The best order of 6 unequal line charges in a linear harmonic trap

6 classical particles move on the x axis: 4 of kind A (charge q = 2, trap energy x²) and 2 of kind B (charge q = 9, trap energy 4.5x²). A pair at distance r adds −qq′ ln r. Find the order in the ground state, and enclose its energy E₀.

Bounds, including the cost of other orders, are rounded outwards (lower ones down, upper ones up), and the closest rival's energy down and its slack up. Percentages come from the printed bounds.

Clusters first. Write each trap energy as kx²/2. The k total 26, so Lagrange's identity bounds the trap energy below by Σ_pairs kk′r²/52, and each pair can be minimized alone.
pair | number | energy | best r | minimum
AA | 6 | (1/13)r² − 4 ln r | 5.099 | −4.5162
AB | 8 | (9/26)r² − 18 ln r | 5.099 | −20.3229
BB | 1 | (81/52)r² − 81 ln r | 5.099 | −91.4529
So E₀ ≥ −281.14. The sum of a triple's three such pair energies has the minimum (certified as below) AAA −12.162 (×4), ABA −42.687 (×12), ABB −123.971 (×4). Each pair lies in 4 triples, and dividing the total by 4 gives E₀ ≥ −264.20. The 15 clusters of 4, divided by 6, give −250.65. The 6 clusters of 5, divided by 4, give −240.15.

In a fixed order each pair energy is convex in x′ − x, so it lies above its tangent at trial positions, a constant force qq′/r. The particles then decouple. With G the net force on one from the others, minimizing kx²/2 − Gx gives E ≥ E_trial − Σ (kx − G)²/(2k) for that whole order. Take AABBAA at −5.5, −4.2, −1.8, 1.8, 4.2, 5.5. For each later particle, a row gives the distance, the pair energy and the force on that particle.
A₁ | 1.3, −1.0495, 3.077 | 3.7, −23.55, 4.865 | 7.3, −35.7817, 2.466 | 9.7, −9.0885, 0.412 | 11, −9.5916, 0.364
A₂ | 2.4, −15.7584, 7.5 | 6, −32.2517, 3 | 8.4, −8.5129, 0.476 | 9.7, −9.0885, 0.412
B₃ | 3.6, −103.7556, 22.5 | 6, −32.2517, 3 | 7.3, −35.7817, 2.466
B₄ | 2.4, −15.7584, 7.5 | 3.7, −23.55, 4.865
A₅ | 1.3, −1.0495, 3.077
particle | G | kx | slack
A₁ | −11.184 | −11 | 0.0085
A₂ | −8.311 | −8.4 | 0.0020
B₃ | −15.601 | −16.2 | 0.020
B₄ | 15.601 | 16.2 | 0.020
A₅ | 8.311 | 8.4 | 0.0020
A₆ | 11.184 | 11 | 0.0085
The rows' pair energies sum to −79.0613 − 65.6115 − 171.789 − 39.3084 − 1.0495, and the trap adds 124.9400. The minimum for AABBAA is therefore in [−231.941, −231.879].

trial for AABBAA | lower | upper | gap/(Σ_pairs qq′)
equal spacing 2.2 from −5.5, matched to the equilibrium | −279 | −214 | 26%
equilibrium rounded to 0.1 | −231.941 | −231.879 | 0.025%
equilibrium rounded to 0.01 | −231.89902 | −231.89818 | 0.00034%
equilibrium rounded to 0.001 | −231.898451 | −231.898438 | 5.2×10⁻⁶%
Here Σ_pairs qq′ = 249. Measured from the final upper bound, the cluster bounds leave 20%, 13%, 7.5% and 3.3%.

The closest rival, AAABBA, taken at −5.6, −4.3, −3.2, −0.9, 2.7, 5.4, has the unbalanced forces 0.094, −0.237, 0.361, −0.307, −0.676, −0.035, so it can't go below its energy less its slack, −231.229 − 0.080 = −231.309. Certifying all 9 orders (up to reflection) at their equilibria, in interval arithmetic, took 0.02 s.
rank | order | spacings | E, at least
1 | AABBAA | 1.33, 2.41, 3.55, 2.41, 1.33 | −231.898443
2 | AAABBA | 1.27, 1.14, 2.26, 3.58, 2.72 | −231.257
3 | AABABA | 1.33, 2.40, 2.23, 2.26, 2.70 | −231.086
4 | ABAABA | 2.69, 2.18, 1.04, 2.18, 2.69 | −229.93
5 | AAABAB | 1.27, 1.14, 2.24, 2.23, 2.33 | −229.41
6 | AAAABB | 1.25, 1.09, 1.05, 2.17, 3.66 | −229.09
7 | AABAAB | 1.33, 2.39, 2.15, 1.05, 2.25 | −228.89
8 | ABAAAB | 2.68, 2.15, 0.99, 1.00, 2.22 | −227.60
9 | BAAAAB | 2.20, 0.98, 0.94, 0.98, 2.20 | −225.20
The first equilibrium's energy is at most −231.898442. So −231.898443 ≤ E₀ ≤ −231.898442, and the ground state is AABBAA. Any inequivalent order costs at least 0.64 more, about 0.26% of Σ_pairs qq′.